The order of levels in a quartic-plus-octic potential in two dimensions

(a) A particle in two dimensions has H = −∇² + V with V = r⁸/4 + r⁴ (ħ²/2m = 1). Let E(n, ℓ) be the level with n radial nodes and angular momentum ℓ ≥ 0. Place E(1, 0) among the nodeless levels E(0, ℓ).
(b) As in (a), with V = r⁸/4 + 2r⁴.
(c) As in (a), with V = r⁸/4 + 9r⁴.

Bounds are rounded outwards (lower ones down, upper ones up). Percentages come from the rounded numbers as printed.

(a) Sector ℓ = 0. Here ∇²ψ = ψ″ + ψ′/r, with weight r. The harmonic potential V₀ = 4r² has levels eₙ = 2(4n + 2). Since
  V − V₀ + 3 = r⁸/4 + r⁴ − 4r² + 3 = (r² − 1)²(r⁴/4 + r²/2 + 3/4) + (r² − 3/2)² ≥ 0
min–max gives E(1, 0) ≥ 12 − 3 = 9.

Take φ = e^(−3r²/2) and the orthogonal χ = (r² − 1/3)φ. Matrix elements are taken as (g, Hh) = ∫(g′h′ + Vgh). Averaging over the normalized φ², ⟨rⁿ⁺²⟩/⟨rⁿ⟩ = (n + 2)/6, so ⟨r²⟩ = 1/3, ⟨r⁴⟩ = 2/9, ⟨r⁶⟩ = 2/9, ⟨r⁸⟩ = 8/27, ⟨r¹⁰⟩ = 40/81 and ⟨r¹²⟩ = 80/81. Then
  (φ, Hφ) = ⟨r⁸/4 + r⁴ + 9r²⟩ = 2/27 + 2/9 + 3 = 89/27
  (φ, Hχ) = ⟨r¹⁰/4 − r⁸/12 + r⁶ + 26r⁴/3 − 9r²⟩ = 10/81 − 2/81 + 2/9 + 52/27 − 3 = −61/81
  (χ, Hχ) = ⟨r¹²/4 − r¹⁰/6 + 37r⁸/36 + 25r⁶/3 − 161r⁴/9 + 9r²⟩ = 20/81 − 20/243 + 74/243 + 50/27 − 322/81 + 3 = 109/81
  ‖χ‖² = ⟨r⁴ − 2r²/3 + 1/9⟩ = 2/9 − 2/9 + 1/9 = 1/9
The Ritz values solve (E − 89/27)(E − 109/9) = 3721/729, so E(0, 0) ≤ 208/27 − √((119/27)² + 3721/729) < 2.76 and E(1, 0) ≤ 208/27 + √((119/27)² + 3721/729) < 12.66.

Sector ℓ = 1, where ψ = rf(r) times a harmonic and the weight is r³. The state f = e^(−ar²/2) has ⟨rⁿ⁺²⟩/⟨rⁿ⟩ = (n + 4)/(2a), and kinetic energy 2a. So ⟨H⟩ = 2a + 30/a⁴ + 6/a², which has a minimum near a = 2.50, and a = 5/2 gives E(0, 1) ≤ 5 + 96/125 + 24/25 = 841/125 < 6.73.

Sector ℓ = 3, where ψ = r³f(r) times a harmonic and the weight is r⁷. Here H ≥ inf U with U = V + div W − W² and div W = W′ + 7W/r. For W = 3r,
  div W = 24 and W² = 9r²
  U = r⁸/4 + r⁴ − 9r² + 24
  U − 40/3 = r⁸/4 + r⁴ − 9r² + 32/3 = r²(r² − 2)²(r²/4 + 1) + 4(r² − 13/8)² + 5/48 ≥ 0
so E(0, 3) ≥ 40/3 > 13.33.

So E(0, 1) < E(1, 0) < E(0, 3), with 9.00 ≤ E(1, 0) ≤ 12.66, a width of 39% of its numerical height above E(0, 0). These bounds don't place E(0, 2). Numerically (uncertified), E(1, 0) ≈ 12.092, E(0, 0) ≈ 2.720, E(0, 1) ≈ 6.466, E(0, 2) ≈ 11.019 and E(0, 3) ≈ 16.272.

(b) Sector ℓ = 0. Here ∇²ψ = ψ″ + ψ′/r, with weight r. Let ξ = P exp(−∫W dr) have one node. States that vanish at ξ's node form a subspace of codimension one, on which Barta's argument works on each side, so E(1, 0) ≥ inf U with U = Hξ/ξ = V + div W − W² + (2WP′ − ∇²P)/P and div W = W′ + W/r. W is chosen to cancel the pole, and primes mean d/dr. Take P = r² − 13/30 and W = 2r³/3 + 1181r/585. Then
  2WP′ − ∇²P = 8r⁴/3 + 4724r²/585 − 4 = (8r²/3 + 120/13)(r² − 13/30)
  V + div W − W² = r⁸/4 − 4r⁶/9 − 1214r⁴/1755 − 482161r²/342225 + 2362/585
  U = r⁸/4 − 4r⁶/9 − 1214r⁴/1755 + 430439r²/342225 + 7762/585
  U − 7762/585 = (1/4)r⁴(r² − 5/3)² + (7/18)r²(r² − 9731/5460)² + 2557r²/113568 ≥ 0
so E(1, 0) ≥ 7762/585 > 13.26.

Take φ = e^(−3r²/2) and the orthogonal χ = (r² − 1/3)φ. Averaging over the normalized φ², ⟨rⁿ⁺²⟩/⟨rⁿ⟩ = (n + 2)/6, so ⟨r²⟩ = 1/3, ⟨r⁴⟩ = 2/9, ⟨r⁶⟩ = 2/9, ⟨r⁸⟩ = 8/27, ⟨r¹⁰⟩ = 40/81 and ⟨r¹²⟩ = 80/81. Then
  (φ, Hφ) = ⟨r⁸/4 + 2r⁴ + 9r²⟩ = 2/27 + 4/9 + 3 = 95/27
  (φ, Hχ) = ⟨r¹⁰/4 − r⁸/12 + 2r⁶ + 25r⁴/3 − 9r²⟩ = 10/81 − 2/81 + 4/9 + 50/27 − 3 = −49/81
  (χ, Hχ) = ⟨r¹²/4 − r¹⁰/6 + 73r⁸/36 + 23r⁶/3 − 160r⁴/9 + 9r²⟩ = 20/81 − 20/243 + 146/243 + 46/27 − 320/81 + 3 = 41/27
  ‖χ‖² = ⟨r⁴ − 2r²/3 + 1/9⟩ = 2/9 − 2/9 + 1/9 = 1/9
The Ritz values solve (E − 95/27)(E − 41/3) = 2401/729, so E(0, 0) ≤ 232/27 − √((137/27)² + 2401/729) < 3.21 and E(1, 0) ≤ 232/27 + √((137/27)² + 2401/729) < 13.99.

Sector ℓ = 2, where ψ = r²f(r) times a harmonic and the weight is r⁵. The state f = e^(−ar²/2) has ⟨rⁿ⁺²⟩/⟨rⁿ⟩ = (n + 6)/(2a), and kinetic energy 3a. So ⟨H⟩ = 3a + 90/a⁴ + 24/a², which has a minimum near a = 3.06, and a = 3 gives E(0, 2) ≤ 9 + 10/9 + 8/3 = 115/9 < 12.78.

Sector ℓ = 3, where ψ = r³f(r) times a harmonic and the weight is r⁷. Here H ≥ inf U with U = V + div W − W² and div W = W′ + 7W/r. For W = 3r,
  div W = 24 and W² = 9r²
  U = r⁸/4 + 2r⁴ − 9r² + 24
  U − 65/4 = r⁸/4 + 2r⁴ − 9r² + 31/4 = (1/4)(r⁴ − 11/5)² + (31/10)(r² − 45/31)² + 6/775 ≥ 0
so E(0, 3) ≥ 65/4 = 16.25.

So E(0, 2) < E(1, 0) < E(0, 3), with 13.26 ≤ E(1, 0) ≤ 13.99, a width of 7.0% of its numerical height above E(0, 0). Numerically (uncertified), E(1, 0) ≈ 13.548, E(0, 0) ≈ 3.159, E(0, 2) ≈ 12.477 and E(0, 3) ≈ 18.252.

(c) Sector ℓ = 0. Here ∇²ψ = ψ″ + ψ′/r, with weight r. The harmonic potential V₀ = 16r² has levels eₙ = 4(4n + 2). Since
  V − V₀ + 7 = r⁸/4 + 9r⁴ − 16r² + 7 = (r² − 1)²(r⁴/4 + r²/2 + 3/4) + 9(r² − 5/6)² ≥ 0
min–max gives E(1, 0) ≥ 24 − 7 = 17.

Take φ = e^(−2r²) and the orthogonal χ = (r² − 1/4)φ. Averaging over the normalized φ², ⟨rⁿ⁺²⟩/⟨rⁿ⟩ = (n + 2)/8, so ⟨r²⟩ = 1/4, ⟨r⁴⟩ = 1/8, ⟨r⁶⟩ = 3/32, ⟨r⁸⟩ = 3/32, ⟨r¹⁰⟩ = 15/128 and ⟨r¹²⟩ = 45/256. Then
  (φ, Hφ) = ⟨r⁸/4 + 9r⁴ + 16r²⟩ = 3/128 + 9/8 + 4 = 659/128
  (φ, Hχ) = ⟨r¹⁰/4 − r⁸/16 + 9r⁶ + 55r⁴/4 − 12r²⟩ = 15/512 − 3/512 + 27/32 + 55/32 − 3 = −53/128
  (χ, Hχ) = ⟨r¹²/4 − r¹⁰/8 + 577r⁸/64 + 23r⁶/2 − 375r⁴/16 + 9r²⟩ = 45/1024 − 15/1024 + 1731/2048 + 69/64 − 375/128 + 9/4 = 2607/2048
  ‖χ‖² = ⟨r⁴ − r²/2 + 1/16⟩ = 1/8 − 1/8 + 1/16 = 1/16
The Ritz values solve (E − 659/128)(E − 2607/128) = 2809/1024, so E(0, 0) ≤ 1633/128 − √((487/64)² + 2809/1024) < 4.98 and E(1, 0) ≤ 1633/128 + √((487/64)² + 2809/1024) < 20.55.

Sector ℓ = 1, where ψ = rf(r) times a harmonic and the weight is r³. The state f = e^(−ar²/2) has ⟨rⁿ⁺²⟩/⟨rⁿ⟩ = (n + 4)/(2a), and kinetic energy 2a. So ⟨H⟩ = 2a + 30/a⁴ + 54/a², which has a minimum near a = 3.87, and a = 4 gives E(0, 1) ≤ 8 + 15/128 + 27/8 = 1471/128 < 11.50.

Sector ℓ = 3, where ψ = r³f(r) times a harmonic and the weight is r⁷. Here H ≥ inf U with U = V + div W − W² and div W = W′ + 7W/r. For W = 4r,
  div W = 32 and W² = 16r²
  U = r⁸/4 + 9r⁴ − 16r² + 32
  U − 25 = r⁸/4 + 9r⁴ − 16r² + 7 = (r² − 1)²(r⁴/4 + r²/2 + 3/4) + 9(r² − 5/6)² ≥ 0
so E(0, 3) ≥ 25.

So E(0, 1) < E(1, 0) < E(0, 3), with 17.00 ≤ E(1, 0) ≤ 20.55, a width of 23% of its numerical height above E(0, 0). These bounds don't place E(0, 2). Numerically (uncertified), E(1, 0) ≈ 20.133, E(0, 0) ≈ 4.913, E(0, 1) ≈ 11.333, E(0, 2) ≈ 18.810 and E(0, 3) ≈ 27.137.